Bounds on the charge gap of a seven-site cluster with 13 bonds in the Hubbard model

The seven sites have one orbital each, and the 13 bonds are 1–2–…–7, 1–7, 2–6, 2–7, 3–6, 3–7, 4–6 and 4–7. The Hamiltonian is H = −t Σ hᵢⱼ + U Σ nᵢ↑nᵢ↓, where hᵢⱼ = Σσ (c†ᵢσ cⱼσ + h.c.) hops along a bond. Here t = 1 and U = 8, so energies are in units of t.

E(N) is the lowest energy of this finite lattice model with N electrons and any spin. We bound Δ = E(8) + E(6) − 2E(7).

Bounds are rounded outwards (lower ones down, upper ones up). Differences and percentages come from the printed numbers.

The one-electron levels are −4.033, −1.247, 0, 0.445, 1.256, 1.777 and 1.802, so seven free electrons leave an open shell, with one in the orbital at 0.445. Site by site, the frontier orbital is (0.23, −0.52, 0, 0.52, −0.23, −0.42, 0.42) at 0.445.

energy | N = 6 | N = 7 | N = 8 | second difference
free electrons | −10.560 | −10.115 | −9.670 | 0.000
least interaction energy | 0 | 0 | 8 | 8
best determinant found (upper bounds) | −4.163 | −2.180 | 3.501 | 3.698
Lanczos vector (upper bounds) | −5.373 | −2.768 | 2.975 | 3.138

The Lanczos vectors have spins 0, 1/2 and 0. To prove Δ > 0, lower bounds on E(6) and E(8) must add up to more than 2×(−2.768) = −5.536. For each N we minimize ⟨H⟩ over moments for which ⟨A†B⟩ is a positive semidefinite matrix and ⟨A†(Σnᵢ − N)⟩ = 0, averaging over the symmetry (1↔5, 2↔4, 6↔7), and verify the dual solution in interval arithmetic. For N = 7 every multiplet has a member with total Sᶻ = ½, so that is fixed too. Rung 0 draws A and B from 1, cᵢσ, nᵢ, nᵢ↑nᵢ↓, cᵢ↑cᵢ↓ and the spins Sᵢ, and each later rung adds a family, all together with adjoints, spin-rotated images and i ↔ j.

rung | added | most moments | seconds | E(6) ≥ | E(7) ≥ | E(8) ≥ | Δ ≥ | Δ ≤
0 | – | 159 | 0.09 | −10.293 | −9.741 | −1.640 | −6.397 | 17.084
1 | nᵢ↓cᵢ↑ on the 7 sites | 225 | 0.1 | −6.757 | −4.317 | 1.473 | 0.252 | 6.236
2 | Sᶻᵢcⱼ↑ + S⁻ᵢcⱼ↓ on the 13 bonds | 776 | 0.6 | −5.895 | −3.211 | 2.542 | 2.183 | 4.024
3 | Sᶻᵢcₖ↑ + S⁻ᵢcₖ↓ on the 7 pairs i, k two bonds apart | 1272 | 1.6 | −5.678 | −3.030 | 2.608 | 2.466 | 3.662
4 | nᵢcⱼ↑ on the 13 bonds | 2139 | 8.3 | −5.610 | −3.008 | 2.676 | 2.602 | 3.618
5 | three-site density matrices, ρ ⪰ 0 on the 22 connected triples | 3301 | 24 | −5.579 | −2.984 | 2.720 | 2.677 | 3.570
6 | S⁺ᵢcⱼ↓ on the 13 bonds | 4044 | 64 | −5.577 | −2.960 | 2.721 | 2.680 | 3.522
7 | c†c and cc on all 21 pairs (the D, Q and G conditions) | 4441 | 63 | −5.570 | −2.949 | 2.731 | 2.697 | 3.500

Rung 1 is the first to prove Δ > 0. By the last, seven electrons are favoured over both 6 and 8 for every chemical potential between −2.768 + 5.570 = 2.802 and 2.731 + 2.768 = 5.499. Rung 3 shows that the determinants' 3.698 is too high. The last brackets on the three energies are 0.197, 0.181 and 0.244 wide, which makes that on Δ 0.803 wide, or 26% of the trial states' |Δ|.

Rung 4 gives these bounds when it is told less about the sector.

rung 4 with | E(6) ≥ | E(7) ≥ | E(8) ≥ | Δ ≥ | Δ ≤
no condition on Sᶻ | −5.610 | −3.046 | 2.676 | 2.602 | 3.694
only ⟨Σnᵢ⟩ = N | −5.611 | −3.046 | 2.676 | 2.601 | 3.694

These are some of the last rung's uncertified moments, with the symmetry-averaged trial states' in brackets.

moment | N = 6 | N = 7 | N = 8
⟨n₁⟩ | 0.911 (0.913) | 0.994 (0.988) | 1.106 (1.103)
⟨n₂⟩ | 0.824 (0.814) | 1.003 (1.008) | 1.159 (1.160)
⟨n₃⟩ | 0.886 (0.869) | 0.995 (0.997) | 1.173 (1.194)
⟨n₆⟩ | 0.822 (0.839) | 1.005 (1.005) | 1.149 (1.139)
Σ⟨nᵢ↑nᵢ↓⟩ | 0.239 (0.241) | 0.320 (0.288) | 1.158 (1.178)

Around other electron numbers, rung 4 gives:

N | E(N) ≥ | E(N) ≤ | Δ ≥ | trial Δ | Δ ≤
3 | −8.105 | −8.096 | – | – | –
4 | −8.290 | −8.248 | 1.084 | 1.197 | 1.281
5 | −7.307 | −7.203 | 0.506 | 0.785 | 0.993
6 | −5.610 | −5.373 | 0.431 | 0.775 | 1.249
7 | −3.008 | −2.768 | 2.602 | 3.138 | 3.618
8 | 2.676 | 2.975 | 1.040 | 1.603 | 2.201
9 | 9.998 | 10.321 | 0.204 | 0.784 | 1.430
10 | 18.170 | 18.451 | 0.182 | 0.585 | 1.147
11 | 27.086 | 27.166 | – | – | –